The second [3,1]G° level of four electrons on a many-valley donor of charge 6, by projecting the repulsion

In an isotropic effective-mass model, four electrons with spin and valley labels are bound to a fixed charge Z = 6. In the continuum and in effective hartree, H = Σᵢ(pᵢ²/2 − 6/rᵢ) + Σᵢ<ⱼ 1/rᵢⱼ. The sector [3,1]G° has an orbital function of Young symmetry [3,1] (three electrons can share an orbital, but not four), L = 4 and odd parity, with multiplets at E₁ ≤ E₂ ≤ …. Enclose E₂.

Bounds and ranges are rounded outwards (lower ends down, upper ends up), with the blocks' levels rounded down. The shares kept and each step's gap come from the printed numbers.

Without repulsion the orbitals lie at −18/n², and [3,1]G° begins with 1s²2p5g (two levels) at −41.22; 1s²2p6g (two levels) at −41. So E₂ ≥ −41.22. As Z → ∞ the second level becomes 1s²2p5g. The hydrogenic Slater integrals of 1s²2p5g, in units of Z, are F⁰ = 5/8 for 1s²; F⁰ = 59/243, G¹ = 112/2187 for 1s2p; F⁰ = 0.04000, G⁴ = 325/3265173504 for 1s5g; F⁰ = 0.03999, F² = 0.002634, G³ = 1.267×10⁻⁴, G⁵ = 8.897×10⁻⁵ for 2p5g.

For a projector P on pair functions, Cauchy–Schwarz gives 1/r₁₂ ≥ P(P r₁₂ P)⁻¹P (Bazley). With a single function this replaces ⟨1/r₁₂⟩ by 1/⟨r₁₂⟩. At Z = 6 the six pairs of 1s²2p5g [3,1]G° are:
pair | number | ⟨1/r₁₂⟩ | ⟨r₁₂⟩ | share kept
1s² [2]S | 1 | F⁰ = 3.750 | 0.3646 | 73%
1s2p [1,1]P° | 0.000000006 | F⁰ − G¹/3 = 1.354 | 0.8969 | 82%
1s2p [2]P° | 2.0000 | F⁰ + G¹/3 = 1.559 | 0.8514 | 75%
1s5g [1,1]G | 1.3333 | F⁰ − G⁴/9 = 0.2400 | 4.590 | 91%
1s5g [2]G | 0.6667 | F⁰ + G⁴/9 = 0.2400 | 4.590 | 91%
2p5g [1,1]G° | 0.6667 | F⁰ − F²/5 + G³/21 − G⁵/33 = 0.2368 | 4.663 | 91%
2p5g [2]G° | 0.3333 | F⁰ − F²/5 − G³/21 + G⁵/33 = 0.2368 | 4.663 | 91%
Summed over pairs, that keeps 5.74 of a repulsion of 7.58.

Let P cover all pairs from 1s, 2p, 5g, so that an electron outside this set feels no repulsion. Lower all omitted orbitals of each l to the first of them, written for instance ≥3d (Fox). This comparison Hamiltonian splits into blocks. The inner block, with all four in the set, has 22 states, starting at −35.558 and −35.469. The others have infinitely degenerate levels. Here are the lowest few, one for each symmetry of the core, which is named by its largest component:
1s² [2]S + ≥3d, ≥4f: −33.248 − 18/9 − 18/16 ≥ −36.373
1s²2p [2,1]P° + ≥6g: −35.488 − 18/36 ≥ −35.988
1s²2p [3]P° + ≥6g: −35.399 − 18/36 ≥ −35.899
1s²5g [2,1]G + ≥3p: −33.532 − 18/9 ≥ −35.532
The first undercuts −35.469, so E₂ ≥ −36.373.

Next we add hydrogenic shells or compact orbitals r^(l+j) exp(−12r), j = 0, 1, …, whose one-electron levels are also replaced by lower bounds. Compact (1,1) means one s and one p in all. At each step E₂ lies above the lesser of the two block columns, and below full CI in the same orbitals, all verified in interval arithmetic. Gaps are relative to 6.794, the best CI energy's rise above −41.22, and times leave out the integrals and the other moves.
step | added | states | inner block's second level | lowest other block | CI | gap | seconds | other moves tried, and their gaps
1 | 1s, 2p, 5g | 22 | −35.469 | [2]S + ≥3d, ≥4f at −36.373 | −33.636 | 40% | 0.5 | –
2 | 3d, 6g–7g | 679 | −35.586 | [2,1]P° + ≥8g at −35.765 | −34.031 | 26% | 1.2 | compact (1,1): 31%
3 | compact (1,1) | 1602 | −35.027 | [2,1]P° + ≥8g at −35.206 | −34.118 | 16% | 0.8 | 8g–9g: 24%
4 | compact (2,2,1) | 4470 | −34.823 | [2,1]P° + ≥8g at −35.002 | −34.241 | 11% | 2.1 | 8g–9g: 14%
5 | compact (3,3,2,1) | 16618 | −34.741 | [2,1]P° + ≥8g at −34.919 | −34.327 | 8.7% | 12 | 8g–9g: 9.2%
6 | 8g–9g | 36659 | −34.763 | [2,1]P° + ≥10g at −34.817 | −34.361 | 6.7% | 18 | compact (5,4,3,2): 7.1%
7 | compact (5,4,3,2) | 86736 | −34.718 | [2,1]G + ≥3p at −34.785 | −34.426 | 5.3% | 40 | –
Step 2 moves the limiting block's ≥3d to ≥4d, worth 18(1/9 − 1/16) = 0.875, and the bound, now set by [2,1]P° + ≥8g, gains 0.608. Step 6 moves the limiting block's ≥8g to ≥10g, worth 18(1/64 − 1/100) = 0.101, and the bound, now set by [2,1]P° + ≥10g, gains 0.102. The block [2,1]G + ≥3p still limits the last step. Further shells weren't added, within the limits set on the ladder. Thus −34.785 ≤ E₂ ≤ −34.426, from step 7.

These diagnostics are uncertified, and use unrounded values. The last CI state's repulsion of 6.12 comes mainly from the pair symmetries below. The fourth column is the share that the projection misses in each step's own CI state, or a dash if that has no such pairs. The last is how far the second inner level, whichever state that then is, falls if this symmetry's repulsion is dropped.
symmetry | pairs | repulsion | missed at steps 1–7 | fall
[2]S | 1.00 | 3.42 | 27%, 27%, 6.4%, 3.0%, 2.1%, 2.1%, 1.7% | 3.52
[1,1]P° | 1.50 | 1.78 | –, 18%, 11%, 5.7%, 2.6%, 2.6%, 1.2% | 1.65
[2]P° | 0.50 | 0.664 | 25%, 24%, 15%, 7.0%, 3.2%, 3.2%, 1.9% | 2.37
[2]G | 1.83 | 0.154 | 9.2%, 1.9%, 1.9%, 1.9%, 1.9%, 0.058%, 0.059% | 0.218
[2]G° | 0.67 | 0.0557 | 9.4%, 2.4%, 2.4%, 2.4%, 2.4%, 0.30%, 0.32% | 0.0790
[1,1]G° | 0.33 | 0.0278 | 9.4%, 2.4%, 2.4%, 2.4%, 2.4%, 0.30%, 0.32% | 0.0572
In all 0.092 is missed, 62% of it in [2]S pairs, against a last gap of 0.359 that includes a drop of 0.067 to the block [2,1]G + ≥3p. Traces aside, the CI state (in brackets, the inner block's) has 1.999 (1.999) s, 1.001 (1.001) p and 1.000 (1.000) g electrons, and in unscreened orbitals it includes 40% (35%) 1s²2p8g, 39% (36%) 1s²2p7g, 13% (12%) 1s²2p5g and 3.4% (3.1%) 1s²2p9g.

A core with L = 0 and even parity can't couple with a free electron to G°. Separate bounds on the levels of three electrons put the start of the [3,1]G° continuum in [−34.50, −34.48]. The trial energy is above that, so min–max improves the upper bound to E₂ ≤ −34.48. The bounds don't show that E₂ lies below the edge, but only that it's bound by at most 0.31. Step 7's other eigenvalues put E₁ in [−34.785, −34.481]. With the inner block's next level in place of its second, the best step gives only E₃ ≥ −34.785, which proves no gap above E₂.

Beyond first order, Δ = E₂ + (229/200)Z² − 1.26421Z lies in [−1.151, −0.845]. Projection and CI at other charges give:
Z = 4 (1s, 2p–4p, 3d–4d, 4f, 5g–9g + 9 compact): E₂ in [−14.343, −14.171], Δ in [−1.080, −0.907]
Z = 10 (1s, 2p–3p, 5g–8g + 14 compact): E₂ in [−102.995, −102.746], Δ in [−1.138, −0.888]